Local energies of the XXZ chain with second-neighbour Ising bonds

Each site n ∈ ℤ has a spin ½, with Pauli matrices Xₙ, Yₙ, Zₙ, and

H = Σₙ [XₙXₙ₊₁ + YₙYₙ₊₁ + 0.75 ZₙZₙ₊₁ − 0.5 ZₙZₙ₊₂].

Bound the ground-state energy per site, e, by Barta's inequality with Jastrow functions.

Bounds are rounded outwards (lower ones down, upper ones and ⟨H⟩ up). Gaps come from the printed bounds.

Turning sites 1, 3, … by π about z leaves no positive off-diagonal element. The ground state is then nonnegative, so for any ψ > 0, e is an average of the local energy Hψ/ψ per site over configurations, and at least its minimum.

For ψ = 1 the local energy is 0.25 on the repeated pattern ↑, −3.25 on ↑↓, −17/12 on ↑↑↓ and −1 on ↑↑↑↓, and a search of all patterns finds nothing lower than −3.25.

For ψ = Πₙ u^((1/2) ZₙZₙ₊₁), lowering Zₙ and raising Zₙ₊₁ multiplies ψ by u^(−Zₙ₋₁ + Zₙ₊₂) (with the values before the move).

pattern | local energy | at u = 5/8
↑ | 0.25 | 0.2500
↑↓ | −1.25 − 2u² | −2.0313
↑↑↓ | −17/12 | −1.4167
↑↑↑↓ | −1 | −1.0000
↑↑↓↓ | 0.5 − u⁻² | −2.0600

Each piece of the local energy depends on at most four consecutive spins, so a configuration is a path through overlapping words, and the lowest is a cycle. The table shows a few, including the lowest from a search of them all, the pattern ↑↑↓↓, so e ≥ −2.06. In units of 1/800, the pieces that depend on a word's last spin and on none later add up to 200 on ↑↑↑↑, −200 on ↑↑↑↓, −2600 on ↑↑↓↑, −3096 on ↑↑↓↓, −600 on ↑↓↑↑, −1625 on ↑↓↑↓, −200 on ↑↓↓↑, 200 on ↑↓↓↓, 200 on ↓↑↑↑, −200 on ↓↑↑↓, −1625 on ↓↑↓↑, −600 on ↓↑↓↓, −3096 on ↓↓↑↑, −2600 on ↓↓↑↓, −200 on ↓↓↓↑, 200 on ↓↓↓↓. With V equal to 0 on ↑↑↑, −1448 on ↑↑↓, 0 on ↑↓↑, 0 on ↑↓↓, 0 on ↓↑↑, 0 on ↓↑↓, −1448 on ↓↓↑, 0 on ↓↓↓, adding V(word without its first spin) − V(word without its last) brings each to −1648 or more.

For ψ = Πₙ u^((1/2) ZₙZₙ₊₁) v^((1/2) ZₙZₙ₊₂) w^((1/2) ZₙZₙ₊₃), lowering Zₙ and raising Zₙ₊₁ multiplies ψ by u^(−Zₙ₋₁ + Zₙ₊₂) v^(−Zₙ₋₂ + Zₙ₋₁ − Zₙ₊₂ + Zₙ₊₃) w^(−Zₙ₋₃ + Zₙ₋₂ − Zₙ₊₃ + Zₙ₊₄).

pattern | local energy | at u = 8/17, v = 17/20, w = 14/15
↑ | 0.25 | 0.2500
↑↓ | −1.25 − 2u²v⁻⁴w⁴ | −1.89385
↑↑↓ | −1/12 − (4/3)v²w⁻⁴ | −1.3528
↑↑↑↓ | −w² | −0.8711
↑↑↓↓ | 0.5 − u⁻²v⁴ | −1.8572
↑↑↓↓↑↓ | −0.75 − (1/3)(u⁻²v⁴w⁻⁴ + u²w⁻⁴) | −1.8827
↑↑↑↑↓↓↓↓ | 0.375 − 0.5u⁻² | −1.8828

With words of eight spins, the search finds no cycle below the pattern ↑↓, so e ≥ −1.8939.

A matrix-product state of bond dimension 32 gives e ≤ −1.786. Each row below optimizes one factor for every product of z components of its type and of even degree. The factors printed above were simplified, so a row of the same type can do better. A gap is the distance to −1.786 as a fraction of |e| ≈ 1.786.

products | factors | e ≥ | gap | some lowest patterns | ⟨H⟩ in ψ | time
pairs, distance ≤ 1 | 1 | −2.039 | 14% | ↑↓, ↑↑↓↓ | −1.584 | 0.01 s
pairs, distance ≤ 2 | 2 | −2.039 | 14% | ↑↓, ↑↑↓↓ | −1.201 | 0.01 s
pairs, distance ≤ 3 | 3 | −1.890 | 5.8% | ↑↓, ↑↑↓↓, ↑↑↓↓↑↓ | −1.682 | 0.01 s
pairs, distance ≤ 4 | 4 | −1.890 | 5.8% | ↑↓, ↑↑↓↓, ↑↑↑↓↓↓ | −1.681 | 0.02 s
pairs, distance ≤ 5 | 5 | −1.869 | 4.6% | ↑↓, ↑↑↓↓↑↓, ↑↑↑↑↓↓↓↓ | −1.682 | 0.03 s
pairs, distance ≤ 6 | 6 | −1.869 | 4.6% | ↑↓, ↑↑↑↑↓↓↓↓, ↑↑↓↑↓↑↓↓ | not computed | 0.1 s
degree ≤ 4, distance ≤ 5 | 15 | −1.842 | 3.1% | ↑↓, ↑↑↓↓, ↑↑↑↓↓↓ | −1.629 | 0.1 s
degree ≤ 4, distance ≤ 6 | 26 | −1.842 | 3.1% | ↑↓, ↑↑↓, ↑↑↓↓ | not computed | 0.8 s

So local energies and that state give −1.842 ≤ e ≤ −1.786. The lower bound comes from the optimized factors of the row “degree ≤ 4, distance ≤ 5”, by a separate certificate that is not printed. For comparison, locally translation-invariant density matrices on seven spins give e ≥ −1.842 (0.4 s).